Ground-state bootstrap of three planar rotors with gear-like coupling

The angles φⱼ have period 2π, and nⱼ = −i ∂/∂φⱼ has no cut-off. H = n₁² + n₂² + n₃² + V, with
  V = −4 cos φ₂ − 3 cos(φ₁ + φ₂) − 3 cos(2φ₁ + φ₃) − 3 cos(2φ₂ + φ₃).
Bound the ground energy E₀ on both sides.

Bounds, including derived ones, are rounded outwards (lower ones down, upper ones up). Gaps and growth factors come from the printed numbers.

The ground state is invariant under (φ₁, φ₂, φ₃) → (−φ₁, −φ₂, −φ₃). For an angle θ, write i[H, θ] = 2κm with [θ, m] = i, and V′ = i[m, V]. The stationarity of m sin tθ is the recursion 2κt⟨m cos tθ m⟩ = ⟨V′ sin tθ⟩ − ½κt³⟨cos tθ⟩. For instance, at t = 1:
  θ = 2φ₁ + φ₃: κ = 5, m = 0.4n₁ + 0.2n₃, V′ = 1.2 sin(φ₁ + φ₂) + 3 sin(2φ₁ + φ₃) + 0.6 sin(2φ₂ + φ₃)
    ⟨m cos θ m⟩ = 0.15 − 0.25⟨cos(2φ₁ + φ₃)⟩ + 0.06⟨cos(φ₁ − φ₂ + φ₃)⟩ + 0.03⟨cos(2φ₁ − 2φ₂)⟩ − 0.06⟨cos(3φ₁ + φ₂ + φ₃)⟩ − 0.15⟨cos(4φ₁ + 2φ₃)⟩ − 0.03⟨cos(2φ₁ + 2φ₂ + 2φ₃)⟩
  θ = φ₁ + φ₂: κ = 2, m = 0.5n₁ + 0.5n₂, V′ = 2 sin φ₂ + 3 sin(φ₁ + φ₂) + 3 sin(2φ₁ + φ₃) + 3 sin(2φ₂ + φ₃)
    ⟨m cos θ m⟩ = 0.375 + 0.25⟨cos φ₁⟩ − 0.25⟨cos(φ₁ + φ₂)⟩ − 0.25⟨cos(φ₁ + 2φ₂)⟩ + 0.375⟨cos(φ₁ − φ₂ + φ₃)⟩ + 0.375⟨cos(φ₁ − φ₂ − φ₃)⟩ − 0.375⟨cos(2φ₁ + 2φ₂)⟩ − 0.375⟨cos(3φ₁ + φ₂ + φ₃)⟩ − 0.375⟨cos(φ₁ + 3φ₂ + φ₃)⟩

For a real periodic F, H is the local energy ε = (H exp F)/exp F plus a positive form in the operators ∂ⱼ − ∂ⱼF. Take
  F = 1.3 cos φ₂ + 0.3 cos(φ₁ + φ₂) + 0.4 cos(2φ₁ + φ₃) + 0.3 cos(2φ₂ + φ₃)
  ∂₁F = −0.3 sin(φ₁ + φ₂) − 0.8 sin(2φ₁ + φ₃)
  ∂₂F = −1.3 sin φ₂ − 0.3 sin(φ₁ + φ₂) − 0.6 sin(2φ₂ + φ₃)
  ∂₃F = −0.4 sin(2φ₁ + φ₃) − 0.3 sin(2φ₂ + φ₃)
  ε = −1.56 − 0.39 cos φ₁ − 2.7 cos φ₂ − 2.4 cos(φ₁ + φ₂) + 0.845 cos 2φ₂ − 0.78 cos(φ₂ + φ₃) − cos(2φ₁ + φ₃) + 0.39 cos(φ₁ + 2φ₂) − 0.24 cos(φ₁ − φ₂ + φ₃) − 0.18 cos(φ₁ − φ₂ − φ₃) − 1.5 cos(2φ₂ + φ₃) + 0.09 cos(2φ₁ + 2φ₂) − 0.12 cos(2φ₁ − 2φ₂) + 0.78 cos(3φ₂ + φ₃) + 0.24 cos(3φ₁ + φ₂ + φ₃) + 0.18 cos(φ₁ + 3φ₂ + φ₃) + 0.4 cos(4φ₁ + 2φ₃) + 0.12 cos(2φ₁ + 2φ₂ + 2φ₃) + 0.225 cos(4φ₂ + 2φ₃)
A sum of squares proves ε ≥ −8.2, so E₀ ≥ −8.2.

At level L, an operator O combines products of up to L of V's exponentials, and of up to L − 1 with one nⱼ. Every state has ⟨O†O⟩ ≥ 0, and the ground state is stationary and has ⟨O†[H, O]⟩ ≥ 0 too. The least and greatest ⟨H⟩ that they allow bound E₀, by exactly checked semidefinite duals. The gap is from the lower bound to the best trial energy, relative to the zero-point energy, E₀ − min V ≈ 6.39.

L | operators | lower, from ⟨O†O⟩ alone | lower | upper | gap | seconds
1 | 12 | −7.58 | −7.30 | none | 0.11 | 0.08
2 | 68 | −6.671 | −6.638 | 1.82 | 0.0045 | 11

Trial states give E₀ ≤ −6.29 (a product state) and E₀ ≤ −6.609 (all |nⱼ| ≤ 9). With constraints left out at level 2:

restriction | lower | distance from the best trial energy grows by
no new operator uses 2φ₁ + φ₃ | −6.79 | ×6.2
no new operator uses 2φ₂ + φ₃ | −6.74 | ×4.5
no new operator uses φ₂ | −6.701 | ×3.2

The constraints bound other means too. The last two columns are uncertified.

mean of | certified at level 2, with ⟨H⟩ ≤ the trial energy | an optimum of ⟨O†O⟩ ≥ 0 at level 1 | product state
cos(φ₁ + φ₂) | [0.762, 0.786] | 0.78 | 0.80
cos(2φ₁ + φ₃) | [0.542, 0.584] | 0.60 | 0.50
cos(2φ₂ + φ₃) | [0.572, 0.602] | 0.63 | 0.55
cos φ₂ | [0.881, 0.897] | 0.88 | 0.90

O = −0.4 sin φ₂ − sin(φ₁ + φ₂) + 0.3 sin(2φ₁ + φ₃) + 0.5 sin(2φ₂ + φ₃) has zero mean, ⟨O[H, O]⟩ ≤ 1.226 and ⟨O²⟩ ≥ 0.356, so E₁ − E₀ ≤ 3.444 (diagonalization gives 1.642). Second-order perturbation theory gives −12.05, which is provably too low. The harmonic approximation min V + ½Σω, with min V ≈ −13 and ω ≈ 1.97, 5.24, 6.97, gives −5.91, which is provably too high.